Three-index conditions on a few orbitals: HBeNa, (4e, 9o)

The model geometry is linear, with these bond lengths in Å: Na–Be 2.69; Be–H 1.37. H is the Coulomb Hamiltonian of 4 electrons in the 9 natural orbitals of a ¹A₁ CASSCF/cc-pVDZ solution, with 6 inner orbitals (4 a₁, 1 b₁, 1 b₂) kept full. This finite model is defined by its integrals in double precision, and its lower bounds say nothing about the continuum.

Orbitals (C2v labels; main atomic weights; outer means beyond the valence shells):
1 (a₁): σ(Be–H); H 1s 72%, Be 2s 19%
2 (a₁): σ(Na–Be); Na 3s 41%, Be 2s 40%
3 (a₁): σ*(Na–Be); Na 3s 49%, Be 2p 22%
4 (b₁), 5 (b₂): π(Na–Be); Be 2p 68%, Na 3p 16%, non-valence 16%
6 (a₁): σ*(Be–H); Be 2p 54%, H 1s 24%
7 (a₁): outer σ
8 (b₁), 9 (b₂): outer π

The determinant Φ with occupations |220000000⟩ lies at −177.0208 hartree. E is H's lowest singlet eigenvalue, in millihartree (mEh) from there, and −E will be called the correlation energy. On which orbitals must T1 and T2′ be imposed to mend the DQG lower bound?

Energy bounds are rounded outwards (lower ones down, upper ones up). The gaps and percentages that follow come from the printed numbers.

⟨H⟩ is linear in the one- and two-electron density matrices (the moments), so its minimum under conditions that every state obeys is a lower bound, here certified in interval arithmetic. The minimizing moments are called the optimum. With annihilators a, occupations n = a†a and their total N, ⟨B†B⟩ ≥ 0 for any linear combination B of monomials aa (D), a†a† (Q) or a†a (G). For aaa (T1) or a†aa (T2), the three-electron terms cancel in ⟨B†B + BB†⟩ ≥ 0. T2′ is ⟨B†B + CC†⟩ ≥ 0, where C is of type a†aa and B adds single annihilators to it. The moments are spin-invariant, and obey the sum rules ⟨X(N − 4)⟩ = ⟨XS_z⟩ = 0 for X = 1 or a†a.

Full CI (172 ¹A₁ functions) gives a state Ψ with the leading weights |220000000⟩ 0.912, |202000000⟩ 0.022, |200200000⟩ 0.021, |200020000⟩ 0.021, |020002000⟩ 0.0065, |020000200⟩ 0.0036 and occupations 1.958, 1.864, 0.047, 0.046, 0.046, 0.016, 0.009, 0.007, 0.007. Ψ proves E ≤ −64.9882 and is numerically exact, so a lower bound's gap to that is its own slack. DQG gives E ≥ −66.625 in 0.3 s, a gap of 1.6368 mEh, or 2.5% of the correlation energy.

Restricted to k orbitals, T1 and T2′ are matrices with one row for each operator, or k(2k² − k + 1) spin-adapted rows. The DQG optimum, with (uncertified) occupations 1.956, 1.860, 0.049, 0.046, 0.046, 0.017, 0.009, 0.008, 0.008, violates them by over 10⁻⁵ on 4 of the 36 pairs, 44 of the 84 triples and 111 of the 126 quadruples of orbitals. An eigenvalue is the least value of a condition's mean square over B with coefficients of norm 1. Each line below adds the conditions on one of the most violated sets to DQG, or on all sets of a size at once, as separate matrices.
orbitals | rows | lowest eigenvalue | E ≥ | DQG gap closed
{2,6} | 14 | −0.00054 | −66.616 | 0.5%
{3,6} | 14 | −0.00022 | −66.624 | 0.1%
{1,2,6} | 48 | −0.0037 | −66.527 | 6.0%
{2,3,6} | 48 | −0.0010 | −66.565 | 3.7%
{2,4,6} | 48 | −0.00072 | −66.612 | 0.8%
{1,2,3,6} | 116 | −0.0044 | −66.356 | 16%
{1,2,6,7} | 116 | −0.0038 | −66.462 | 10%
{1,2,4,6} | 116 | −0.0037 | −66.521 | 6.4%
{1,2,5,6} | 116 | −0.0037 | −66.521 | 6.4%
all pairs | 504 | – | −66.615 | 0.6%
all triples | 4032 | – | −66.438 | 11%

Now grow the best of those quadruples, 1 [σ(Be–H)], 2 [σ(Na–Be)], 3 [σ*(Na–Be)] and 6 [σ*(Be–H)], by adding each time the orbital that exposes the lowest eigenvalue. The DQG optimum violates T2′ on the set. Take B₁ = a†₂↓a₆↑a₁↑ and B₂ = a†₆↓a₆↑a₂↑ (braces are anticommutators).
rounded mean of | Ψ | DQG
{B₁†, B₁} = n₁↑(1−n₂↓)n₆↑ + (1−n₁↑)n₂↓(1−n₆↑) = n₂↓ − n₁↑n₂↓ + n₁↑n₆↑ − n₂↓n₆↑ | 0.0115 | 0.0039
{B₂†, B₂} = n₂↑n₆↑(1−n₆↓) + (1−n₂↑)(1−n₆↑)n₆↓ | 0.0004 | −0.0001
{B₁†, B₂} = −[n₆↑ + (1−n₆↑)]a†₁↑a†₆↓a₂↓a₂↑ = −a†₁↑a†₆↓a₂↓a₂↑ | −0.0001 | 0.0036
The last column's −0.0001 for B₂ is already impossible, and the cross term makes it worse. For B = B₁ − B₂, ⟨B†B + BB†⟩ = 0.0039 − 0.0001 − 2×0.0036 = −0.0034, against 0.0121 in Ψ. With 116 rows on {1,2,3,6} (0.3 s), E ≥ −66.356: 16% of the DQG gap is closed.

Adding orbital 4, 5, 7, 8 or 9 would expose an eigenvalue of −0.00059, −0.00059, −0.0024, −0.00014 or −0.00014, so 7 [outer σ] is next. The previous optimum violates T2′ on the enlarged set. Take B₁ = a†₂↓a₇↑a₁↑ and B₂ = a†₇↓a₇↑a₂↑.
rounded mean of | Ψ | optimum
{B₁†, B₁} = n₁↑(1−n₂↓)n₇↑ + (1−n₁↑)n₂↓(1−n₇↑) = n₂↓ − n₁↑n₂↓ + n₁↑n₇↑ − n₂↓n₇↑ | 0.0145 | 0.0074
{B₂†, B₂} = n₂↑n₇↑(1−n₇↓) + (1−n₂↑)(1−n₇↑)n₇↓ | 0.0005 | 0.0004
{B₁†, B₂} = −[n₇↑ + (1−n₇↑)]a†₁↑a†₇↓a₂↓a₂↑ = −a†₁↑a†₇↓a₂↓a₂↑ | −0.0001 | 0.0030
In the last column the cross term's size exceeds the Cauchy–Schwarz limit √(0.0074×0.0004) = 0.0017. For B = B₁ − 2B₂, ⟨B†B + BB†⟩ = 0.0074 + 4×0.0004 − 4×0.0030 = −0.0030, against 0.0169 in Ψ. With 230 rows on {1,2,3,6,7} (0.5 s), E ≥ −66.093: 33% of the DQG gap is closed.

Adding orbital 4, 5, 8 or 9 would expose an eigenvalue of −0.00050, −0.00050, −0.00042 or −0.00042, so 4 [π(Na–Be)] is next. The previous optimum violates T2′ on the enlarged set. Take B₁ = a†₄↓a₄↑a₁↑, B₂ = a†₁↓a₂↑a₁↑ and B₃ = a†₄↓a₄↑a₂↑.
rounded mean of | Ψ | optimum
{B₁†, B₁} = n₁↑n₄↑(1−n₄↓) + (1−n₁↑)(1−n₄↑)n₄↓ = n₄↓ + n₁↑n₄↑ − n₁↑n₄↓ − n₄↑n₄↓ | 0.00081 | 0.00108
{B₂†, B₂} = n₁↑(1−n₁↓)n₂↑ + (1−n₁↑)n₁↓(1−n₂↑) | 0.00108 | 0.00065
{B₃†, B₃} = n₂↑n₄↑(1−n₄↓) + (1−n₂↑)(1−n₄↑)n₄↓ | 0.00050 | 0.00023
{B₁†, B₂} = [n₁↑ + (1−n₁↑)]a†₁↓a†₄↑a₄↓a₂↑ = a†₁↓a†₄↑a₄↓a₂↑ | 0.00031 | 0.00029
{B₁†, B₃} = [n₄↑(1−n₄↓) − (1−n₄↑)n₄↓]a†₁↑a₂↑ = (n₄↑ − n₄↓)a†₁↑a₂↑ | 0.00031 | 0.00029
{B₂†, B₃} = −[n₂↑ + (1−n₂↑)]a†₁↑a†₄↓a₄↑a₁↓ = −a†₁↑a†₄↓a₄↑a₁↓ | −0.00004 | −0.00032
For B = B₁ − B₂ − 2B₃, the last column gives ⟨B†B + BB†⟩ = 0.00108 + 0.00065 + 4×0.00023 − 2×0.00029 − 4×0.00029 − 4×0.00032 = −0.00037, against 0.00187 in Ψ. With 402 rows on {1,2,3,4,6,7} (0.7 s), E ≥ −66.065: 34% of the DQG gap is closed.

Adding orbital 5, 8 or 9 would expose an eigenvalue of −0.0048, −0.0015 or −0.00033, so 5 [π(Na–Be)] is next. The previous optimum violates T2′ on the enlarged set. Take B₁ = n₅↑a₁↑, B₂ = n₅↓a₁↑, B₃ = a†₅↓a₅↑a₂↓ and B₄ = a†₅↓a₅↑a₁↓.
rounded mean of | Ψ | optimum
{B₁†, B₁} = n₁↑n₅↑ + (1−n₁↑)n₅↑ = n₅↑ | 0.02285 | 0.02322
{B₂†, B₂} = n₁↑n₅↓ + (1−n₁↑)n₅↓ | 0.02285 | 0.02322
{B₃†, B₃} = n₂↓n₅↑(1−n₅↓) + (1−n₂↓)(1−n₅↑)n₅↓ | 0.00105 | 0.00144
{B₄†, B₄} = n₁↓n₅↑(1−n₅↓) + (1−n₁↓)(1−n₅↑)n₅↓ | 0.00074 | 0.00043
{B₁†, B₂} = n₁↑n₅↑n₅↓ + (1−n₁↑)n₅↑n₅↓ = n₅↑n₅↓ | 0.02208 | 0.02231
{B₁†, B₃} = a†₅↓a₅↑a₂↓a†₁↑a†₅↑a₅↑ = −a†₁↑a†₅↓a₅↑a₂↓ | −0.00031 | −0.00033
{B₁†, B₄} = a†₅↓a₅↑a₁↓a†₁↑a†₅↑a₅↑ = −a†₁↑a†₅↓a₅↑a₁↓ | −0.00004 | −0.00048
{B₂†, B₃} = a†₁↑a†₅↓a₅↓a†₅↓a₅↑a₂↓ = a†₁↑a†₅↓a₅↑a₂↓ | 0.00031 | 0.00033
{B₂†, B₄} = a†₁↑a†₅↓a₅↓a†₅↓a₅↑a₁↓ = a†₁↑a†₅↓a₅↑a₁↓ | 0.00004 | 0.00048
{B₃†, B₄} = [n₅↑(1−n₅↓) − (1−n₅↑)n₅↓]a†₂↓a₁↓ = (n₅↑ − n₅↓)a†₂↓a₁↓ | −0.00031 | −0.00033
For B = B₁ − B₂ + B₃ + 2B₄, the last column gives ⟨B†B + BB†⟩ = 0.02322 + 0.02322 + 0.00144 + 4×0.00043 − 2×0.02231 − 2×0.00033 − 4×0.00048 − 2×0.00033 − 4×0.00048 − 4×0.00033 = −0.00150, against 0.00275 in Ψ. With 644 rows on {1,2,3,4,5,6,7} (0.9 s), E ≥ −65.885: 45% of the DQG gap is closed.

Adding orbital 8 or 9 would expose an eigenvalue of −0.00094 or −0.00094, so 8 [outer π] is next. The previous optimum violates T2′ on the enlarged set. Take B₁ = a†₈↓a₈↑a₂↑ and B₂ = a†₄↓a₄↑a₂↑.
rounded mean of | Ψ | optimum
{B₁†, B₁} = n₂↑n₈↑(1−n₈↓) + (1−n₂↑)(1−n₈↑)n₈↓ = n₈↓ + n₂↑n₈↑ − n₂↑n₈↓ − n₈↑n₈↓ | 0.00081 | 0.00061
{B₂†, B₂} = n₂↑n₄↑(1−n₄↓) + (1−n₂↑)(1−n₄↑)n₄↓ | 0.00050 | 0.00045
{B₁†, B₂} = [n₂↑ + (1−n₂↑)]a†₄↓a†₈↑a₈↓a₄↑ = a†₄↓a†₈↑a₈↓a₄↑ | −0.00053 | −0.00063
In the last column the cross term's size exceeds the Cauchy–Schwarz limit √(0.00061×0.00045) = 0.00052. For B = B₁ + B₂, ⟨B†B + BB†⟩ = 0.00061 + 0.00045 − 2×0.00063 = −0.00020, against 0.00025 in Ψ. With 968 rows on {1,2,3,4,5,6,7,8} (2.3 s), E ≥ −65.591: 63% of the DQG gap is closed.

Orbital 9 [outer π] comes last. The previous optimum violates T2′ on the enlarged set. Take B₁ = a†₁↓a₉↑a₅↑, B₂ = a†₉↓a₅↑a₁↑, B₃ = a†₅↓a₅↑a₁↑ and B₄ = a†₉↓a₉↑a₂↑, with {B₃†, B₄} = 0.
rounded mean of | Ψ | optimum
{B₁†, B₁} = (1−n₁↓)n₅↑n₉↑ + n₁↓(1−n₅↑)(1−n₉↑) = n₁↓ − n₁↓n₅↑ − n₁↓n₉↑ + n₅↑n₉↑ | 0.95741 | 0.95844
{B₂†, B₂} = n₁↑n₅↑(1−n₉↓) + (1−n₁↑)(1−n₅↑)n₉↓ | 0.02430 | 0.02305
{B₃†, B₃} = n₁↑n₅↑(1−n₅↓) + (1−n₁↑)(1−n₅↑)n₅↓ | 0.00081 | 0.00111
{B₄†, B₄} = n₂↑n₉↑(1−n₉↓) + (1−n₂↑)(1−n₉↑)n₉↓ | 0.00081 | 0.00069
{B₁†, B₂} = [n₅↑ + (1−n₅↑)]a†₉↑a†₉↓a₁↓a₁↑ = a†₉↑a†₉↓a₁↓a₁↑ | −0.05361 | −0.05553
{B₁†, B₃} = −[n₅↑ + (1−n₅↑)]a†₅↓a†₉↑a₁↓a₁↑ = −a†₅↓a†₉↑a₁↓a₁↑ | −0.01951 | −0.01891
{B₁†, B₄} = [n₉↑ + (1−n₉↑)]a†₅↑a†₉↓a₂↑a₁↓ = a†₅↑a†₉↓a₂↑a₁↓ | −0.01208 | −0.01658
{B₂†, B₃} = −[n₁↑n₅↑ − (1−n₁↑)(1−n₅↑)]a†₅↓a₉↓ = (1 − n₁↑ − n₅↑)a†₅↓a₉↓ | 0.00224 | 0.00226
{B₂†, B₄} = [(1−n₉↓) + n₉↓]a†₁↑a†₅↑a₉↑a₂↑ = a†₁↑a†₅↑a₉↑a₂↑ | 0.00271 | 0.00377
For B = B₁ − 6B₂ + 19B₃ + 35B₄, the last column gives ⟨B†B + BB†⟩ = 0.95844 + 36×0.02305 + 361×0.00111 + 1225×0.00069 + 12×0.05553 − 38×0.01891 − 70×0.01658 − 228×0.00226 − 420×0.00377 = −0.27730, against 0.52429 in Ψ. With 1,386 rows on {1,2,3,4,5,6,7,8,9} (3.9 s), E ≥ −65.0360: 97% of the DQG gap is closed, and 0.0478 mEh (0.074% of the correlation energy) is left.

Leaving one orbital out loses part of the full gain, from DQG to T1 and T2′ on all orbitals:
orbital | occupation in Ψ | E ≥ | share of the full gain lost
1 [σ(Be–H)] | 1.958 | −66.247 | 76%
2 [σ(Na–Be)] | 1.864 | −66.311 | 80%
3 [σ*(Na–Be)] | 0.047 | −65.746 | 45%
4 [π(Na–Be)] | 0.046 | −65.670 | 40%
5 [π(Na–Be)] | 0.046 | −65.670 | 40%
6 [σ*(Be–H)] | 0.016 | −65.971 | 59%
7 [outer σ] | 0.009 | −65.563 | 33%
8 [outer π] | 0.007 | −65.591 | 35%
9 [outer π] | 0.007 | −65.591 | 35%

So 8 of the 9 orbitals, with 70% of the rows, bring 65% of what all 9 gain.